11 repelling beads joined by 12 springs into two beads bridged by strands of 2, 5 and 5 springs

Classical beads a to k move in a plane. Each of the springs ab, ag, bc, cd, ck, de, ef, eh, fg, hi, ij, jk has the energy r²/2, and each of the 55 pairs of beads adds 1/r², r being their distance. Springs can cross. Enclose the lowest energy E₀.

Bounds are rounded outwards (lower ones down, upper ones up), the best c down, and energies in other dimensions up. Unless stated otherwise, gaps come from the printed bounds.

For any w > 0, 1/r² ≥ m(w) − wr²/2 with m = √(2w), and equality at w = 2/r⁴. Giving each pair a weight w leaves Σ m(w) plus a quadratic form in the positions, with the matrix Ω = L − L(w), where L is the springs' graph Laplacian and L(w) that of the weights. So Ω ⪰ 0 proves E₀ ≥ Σ m(w).

Equal weights. The degrees are 2, 2, 3, 2, 3, 2, 2, 2, 2, 2, 2, and det(λ − L) = λ(λ − 1)(λ − 3)(λ² − 3λ + 1)(λ² − 5λ + 3)(λ² − 5λ + 5)(λ² − 7λ + 11). Its lowest nonzero root, 0.382, must cover the eigenvalue 11w of L(w), so w = 0.03472 (rounded down) and E₀ ≥ 14.49.

Paths. There are 12, 15, 18, 8, 2 pairs at graph distances D = 1, 2, 3, 4, 5. Try w = c/D⁴. By Cauchy–Schwarz a pair's r² is at most D times the sum of r² along a shortest path, so it loads each spring there by c/D³, shared equally among such paths. The loads, divided by c, are
bc ck ef eh: 1 + 3/8 + 5/27 + 4/64 + 1/125 = 1.6307
cd de: 1 + 3/8 + 6/27 + 2/64 = 1.6285
ab fg hi jk: 1 + 2/8 + 4/27 + 2/64 + 1/125 = 1.4374
ag ij: 1 + 2/8 + 3/27 + 2/64 + 1/125 = 1.4004
Loads up to 1 keep Ω ⪰ 0, so c ≈ 0.6132. The unrounded c gives m ≈ 1.10746, 0.27687, 0.12305, 0.06922, 0.04430 and E₀ ≥ 20.29. Testing Ω directly allows c = 0.696, for 21.62.

Free weights. E is convex in the Gram matrix of the beads, so its minimum in 10 dimensions is easy to find, and its unrounded distances give the best w, here rounded down.
pairs | D | r | w | m | r in 2D
ab fg hi jk | 1 | 1.348 | 0.605 | 1.1000 | 1.36
ag ij | 1 | 1.337 | 0.625 | 1.1180 | 1.35
bc ck ef eh | 1 | 1.410 | 0.506 | 1.0060 | 1.42
cd de | 1 | 1.383 | 0.546 | 1.0450 | 1.35
ac cj eg ei | 2 | 2.530 | 0.0488 | 0.3124 | 2.54
af bg hj ik | 2 | 2.417 | 0.0586 | 0.3423 | 2.45
bd df dh dk | 2 | 2.183 | 0.088 | 0.4195 | 2.08
bk fh | 2 | 2.713 | 0.0369 | 0.2717 | 2.81
ce | 2 | 2.582 | 0.0449 | 0.2997 | 2.70
ad dg di dj | 3 | 2.696 | 0.0378 | 0.2750 | 2.54
ae cg ci ej | 3 | 3.139 | 0.0205 | 0.2025 | 3.18
ak bj fi gh | 3 | 3.842 | 0.00918 | 0.1355 | 3.94
be cf ch ek | 3 | 3.123 | 0.021 | 0.2049 | 3.21
bf hk | 3 | 3.007 | 0.0244 | 0.2209 | 3.08
ah bi fj gk | 4 | 4.334 | 0.00567 | 0.1065 | 4.44
aj gi | 4 | 4.770 | 0.00386 | 0.0879 | 4.89
bh fk | 4 | 4.050 | 0.00743 | 0.1219 | 4.17
ai gj | 5 | 4.954 | 0.00331 | 0.0814 | 5.07
Ω has the diagonal 0.582, 0.638, 1.217, 0.405, 1.217, 0.638, 0.582, 0.638, 0.582, 0.582, 0.638, and exact elimination finds only the positive pivots 0.582, 0.370, 0.638, 0.211, 0.353, 0.307, 0.001, 0.1, 0.008, 0.004. So E₀ ≥ 22.611. Weights of 14 digits (<0.01 s) give 22.622, and with the best of 150 descents in 2D,
22.622 ≤ E₀ ≤ 22.650.

Relative to the upper bound, the gap is 36% with equal weights, 10% with paths, 4.5% with the best c and 0.12% with free weights. The relaxed optimum spans 3 dimensions (numerically), with Σx² = 30.1, 14.2, 1.10 along its principal axes. The trial has Σx² = 31.8, 15.0. Of the gap, from unrounded values, 5.4% is the quadratic form Ω, and the tangents lose 94.6%, led by the rows of ad (30.7%), bd (27.4%) and cd (7.8%). The best energies found in 1D (37.853) and in 3D (22.623) obey the same bound.